A three-state model of the electron repulsion of NaBr, bounded by hand

NaBr has a bond of 2.51 Å, with z pointing from Na to Br. Take the Coulomb Hamiltonian Ĥ of 8 electrons (38 more are frozen) in 7 orbitals: 10σ² 11σ² 5π⁴ of Hartree–Fock (RHF) in cc-pVTZ, and the span of their 3 most occupied MP2 natural virtuals. A is the electron repulsion, Σ1/r_ij over pairs of the 8 active electrons (in Eh).

Keep only the RHF determinant Φ and the normalized parts 11σ 5π → 6π 12σ of ĤΦ and 5π → 6π of AΦ. In that order, rounding defines a finite model. With rows separated by semicolons, the energy above Φ's, in 0.01 Eh, is
H = [0, 18, 0; 18, 156, 0; 0, 0, 78],
and A = 11.062 + 0.01B, with
B = [0, 18, 27; 18, 32, 20; 27, 20, 16].
Enclose ⟨B⟩ in the lowest eigenvector ψ of H, whose eigenvalue is E₀. Bounds are rounded outwards.

The bounds on s² and 2sΔ, and the second proof's energy U, are rounded up before they are used. Widths and the percentage come from the printed numbers.

Without its first row and column, H has Gershgorin discs that start at 156 and 78. By interlacing, its second eigenvalue is at least β = 78. The discs of B give −45 ≤ B ≤ 70. A trial vector with mean energy U and variance σ² is within an angle of ψ whose sine s obeys s² ≤ σ²/(σ² + (β − U)²). If B has mean b and variance Δ² in it, splitting ψ along and across it gives b − 2sΔ − s²(b + 45) ≤ ⟨B⟩ ≤ b + 2sΔ + s²(70 − b).

Φ itself has U = b = 0, σ² = 18² = 324 and Δ² = 18² + 27² = 1053. So s² ≤ 324/(324 + 78²) ≈ 0.0506, 2sΔ ≤ 14.6, and ⟨B⟩ lies in [−17, 19].

First-order perturbation theory gives (1, −18/156, 0/78), and 20 times that rounds to v = (20, −2, 0). Then v·v = 404, Hv = (−36, 48, 0) and Bv = (−36, 296, 500), so U = −816/404 ≈ −2.01980, σ² = 3600/404 − U² ≈ 4.8313, b = −1312/404 ≈ −3.248 and Δ² = 338912/404 − b² ≈ 828.3. So s² ≤ 4.8313/(4.8313 + 80.02²) ≈ 0.000754, 2sΔ ≤ 1.59, and ⟨B⟩ lies in [−4.9, −1.6].

Correcting each entry but the first by its residual over H_ii − U gives (20, −2 − 44/158, 0/80), and 5 times that rounds to v = (100, −11, 0). Then v·v = 10121, Hv = (−198, 84, 0) and Bv = (−198, 1448, 2480), so U = −20724/10121 ≈ −2.047624, σ² = 46260/10121 − U² ≈ 0.37793, b = −35728/10121 ≈ −3.530 and Δ² = 8286308/10121 − b² ≈ 806.3. So s² ≤ 0.37793/(0.37793 + 80.048²) ≈ 5.90×10⁻⁵, 2sΔ ≤ 0.437, and ⟨B⟩ lies in [−3.97, −3.08].

Correcting each entry but the first by its residual over H_ii − U gives (100, −11 − 61.5/158, 0/80), and 5 times that rounds to v = (500, −57, 0). Then v·v = 253249, Hv = (−1026, 108, 0) and Bv = (−1026, 7176, 12360), so U = −519156/253249 ≈ −2.049982428, σ² = 1064340/253249 − U² ≈ 0.00031322, b = −922032/253249 ≈ −3.641 and Δ² = 205317252/253249 − b² ≈ 797.5. So s² ≤ 0.00031322/(0.00031322 + 80.05²) ≈ 4.89×10⁻⁸, 2sΔ ≤ 0.0125, and ⟨B⟩ lies in [−3.654, −3.628].

A second proof needs no gap. If H + λB − L is positive, its mean in ψ gives λ⟨B⟩ ≥ L − E₀ ≥ L − U, with U = −2.04998 from the last v. Each L is just under the lowest eigenvalue of H + λB, found numerically, at the best of 12 round λ of each sign. For λ = 0.001 and L = −2.05364 that matrix is [2.05364, 18.018, 0.027; 18.018, 158.08564, 0.02; 0.027, 0.02, 80.06964]. Eliminating from the last row up, exactly but shown rounded, leaves [2.053631, 18.017993; 18.017993, 158.085635], and finally 2.053631 − 18.017993²/158.085635 ≈ 9×10⁻⁶. All pivots are positive, so ⟨B⟩ ≥ (−2.05364 + 2.04998)/0.001 = −3.66.

For λ = −0.001 and L = −2.04636 that matrix is [2.04636, 17.982, −0.027; 17.982, 158.01436, −0.02; −0.027, −0.02, 80.03036]. Eliminating from the last row up, exactly but shown rounded, leaves [2.046351, 17.981993; 17.981993, 158.014355], and finally 2.046351 − 17.981993²/158.014355 ≈ 5×10⁻⁶. All pivots are positive, so ⟨B⟩ ≤ (−2.04636 + 2.04998)/(−0.001) = −3.62.

The first proof's best interval is 1.5 times narrower than the second's. Together they put ⟨B⟩ in [−3.654, −3.628], and this model's ⟨A⟩ in [11.02546, 11.02572] Eh. Diagonalization (uncertified) gives E₀ = −2.04998, a second eigenvalue of 78.0 against β = 78, and ⟨B⟩ = −3.638, of whose size the width is 0.71%. With all ¹A₁ states of these orbitals, ⟨A⟩ would be 10.985; the bounds cover neither the truncation nor the rounding.